15 strictly correlated electrons in a dome-shaped dot

In the continuous plane, 15 electrons have a density ρ ∝ (1 − r²/4)³ for r < 2. Pairs at distance d repel with w = 1/d. V is the least mean repulsion of any plan, a joint distribution of the 15 positions with density ρ.

Bounds on V and on integrals are rounded outwards (lower ones down, upper ones up), and percentages come from the printed numbers unless stated otherwise. The tangent's constant term is rounded down.

For a closed-form bound, project each position stereographically to a unit vector X in three dimensions, with r = 0.69 on the equator. Then 1/d = cc′/|X − X′| for c² = 1.38/(0.4761 + r²). By its tangent in |X − X′|² near 1.45², 1/|X − X′| is at least 0.7064 + 0.328 X·X′. The pair sums are squares of Σc and ΣcX less self-terms, and a mean square is at least the squared mean. With ∫ρc ≥ 17.08, ∫ρc² ≤ 20.60 and |∫ρcX| ≥ 0.93, this gives V ≥ ½[0.7064(17.08² − 20.60) + 0.328(0.93² − 20.60)] ≥ 92.

Upper bounds. The mean number N(r) within r is 1, 2, … at r = 0.262, 0.375, 0.466, 0.546, 0.621, 0.692, 0.763, 0.833, 0.905, 0.980, 1.06, 1.15, 1.26, 1.40. Cut ρ into 1500 thin annuli of equal weight, deal them into 100 equally likely configurations, optimize each one's angles and rotate it at random. Placing electrons at N(r) = t, 1 + t, 2 + t, … for 0 < t < 1 gives V ≤ 106.688, the zigzag t, 2 − t, 2 + t, 4 − t, 4 + t, … gives 106.482, and annealing the deal gives 106.429 (6 s).

Lower bounds. Suppose w ≥ g = u(r) + u(r′) + Σ_{l≤L} K_l(r, r′) cos lθ at all radii and mutual angles θ, where each kernel K_l is positive semidefinite. Summed over all pairs and self-pairs, its term is a sum of squared multipole moments, which average at least those of ρ (zero for l > 0). So V ≥ 14∫ρu + ½∬ρρK₀ − ½Σ∫ρK_l(r, r). A semidefinite program finds g in 20 radial splines, and interval arithmetic checks it everywhere, lowering it slightly where needed. Gaps to the best plan are relative to its repulsion:
L | unknowns | V ≥ | gap | time | g at r = r′ = 0.8
0 | 210 | 72.875 | 32% | 4 s | 0.625
1 | 420 | 93.392 | 12% | 5 s | 0.881 + 0.384 cos θ
2 | 630 | 101.096 | 5.0% | 5 s | 1.032 + 0.601 cos θ + 0.194 cos 2θ
3 | 840 | 104.312 | 2.0% | 7 s | 1.132 + 0.750 cos θ + 0.313 cos 2θ + 0.105 cos 3θ
4 | 1050 | 105.648 | 0.73% | 8 s | 1.200 + 0.855 cos θ + 0.395 cos 2θ + 0.172 cos 3θ + 0.057 cos 4θ
6 | 1470 | 106.307 | 0.11% | 11 s | 1.271 + 0.972 cos θ + 0.492 cos 2θ + 0.249 cos 3θ + 0.116 cos 4θ + 0.047 cos 5θ + 0.012 cos 6θ
8 | 1890 | 106.327 | 0.096% | 16 s | 1.280 + 0.986 cos θ + 0.504 cos 2θ + 0.260 cos 3θ + 0.125 cos 4θ + 0.054 cos 5θ + 0.018 cos 6θ + 0.004 cos 7θ
12 | 2730 | 106.332 | 0.091% | 34 s | 1.279 + 0.985 cos θ + 0.502 cos 2θ + 0.258 cos 3θ + 0.124 cos 4θ + 0.054 cos 5θ + 0.018 cos 6θ + 0.004 cos 7θ + 0.001 cos 8θ + 0.001 cos 10θ + 0.001 cos 11θ + 0.001 cos 12θ
Terms of g under 0.0005 in size are left out.

So 106.332 ≤ V ≤ 106.429. What follows is uncertified. In the best plan, multipole fluctuations account for 5% of the unrounded gap (l = 0), 5% (l = 1), 8% (l = 2), 5% (l = 3), 3% (l = 4), 3% (l = 5), 2% (l = 6) and 3% (l = 7). The rest is any other l, w − g on the plan's pairs, and discretization.

The bound's derivative approximates the Kantorovich potential v = δV/δρ; a trap −v would balance the repulsion. The last three columns are averages over the best plan, for an electron at r and for the count within r:
r | N(r) | ρ | v − v(1.6) | r² × outward force | distance to nearest neighbour | count's variance
0.12 | 0.21 | 4.7 | 11.7 | 0.04 | 0.47 | 0.2
0.2 | 0.59 | 4.6 | 11.5 | 0.16 | 0.47 | 0.2
0.39 | 2.15 | 4.3 | 10.5 | 1.07 | 0.49 | 0.4
0.52 | 3.66 | 3.9 | 9.48 | 2.29 | 0.50 | 0.3
0.64 | 5.26 | 3.5 | 8.39 | 3.92 | 0.52 | 0.2
0.74 | 6.68 | 3.1 | 7.39 | 5.62 | 0.52 | 0.2
0.85 | 8.24 | 2.6 | 6.24 | 7.65 | 0.57 | 0.3
0.96 | 9.74 | 2.2 | 5.09 | 9.49 | 0.59 | 0.6
1.1 | 11.45 | 1.6 | 3.70 | 11.42 | 0.64 | 0.3
1.2 | 12.48 | 1.3 | 2.80 | 12.43 | 0.66 | 0.5
1.5 | 14.45 | 0.40 | 0.587 | 14.02 | 0.83 | 0.2
1.6 | 14.75 | 0.22 | 0 | 14.28 | 0.90 | 0.2

How closely the rounded series for g follow w at r = r′ = 0.8:
θ | w | L = 1 | L = 2 | L = 4 | L = 12
15° | 4.788 | 1.252 | 1.781 | 2.518 | 2.919
30° | 2.415 | 1.214 | 1.649 | 2.109 | 2.255
45° | 1.633 | 1.153 | 1.457 | 1.626 | 1.633
60° | 1.250 | 1.073 | 1.236 | 1.230 | 1.248
75° | 1.027 | 0.980 | 1.020 | 0.986 | 1.026
90° | 0.884 | 0.881 | 0.838 | 0.862 | 0.884
105° | 0.788 | 0.782 | 0.708 | 0.787 | 0.785
120° | 0.722 | 0.689 | 0.635 | 0.719 | 0.720
150° | 0.647 | 0.548 | 0.609 | 0.629 | 0.647
180° | 0.625 | 0.497 | 0.625 | 0.625 | 0.624

Each program's dual is a relaxed pair distribution. In any plan 15 + 2⟨Σ_{i<j} cos lθ⟩ is a mean square, but these distributions need to keep it nonnegative only for l ≤ L:
l | L = 1 | L = 2 | L = 4 | L = 12 | plan
1 | 0.1 | 0.1 | 0.3 | 0.1 | 0.2
2 | −187 | 1.1 | 0.9 | 1.5 | 1.3
3 | 55 | −176 | 0.5 | 0.7 | 1.4
4 | 203 | 68 | 8 | 2.1 | 1.0
5 | −48 | 33 | −123 | 14 | 19
6 | −151 | 173 | 87 | 5 | 5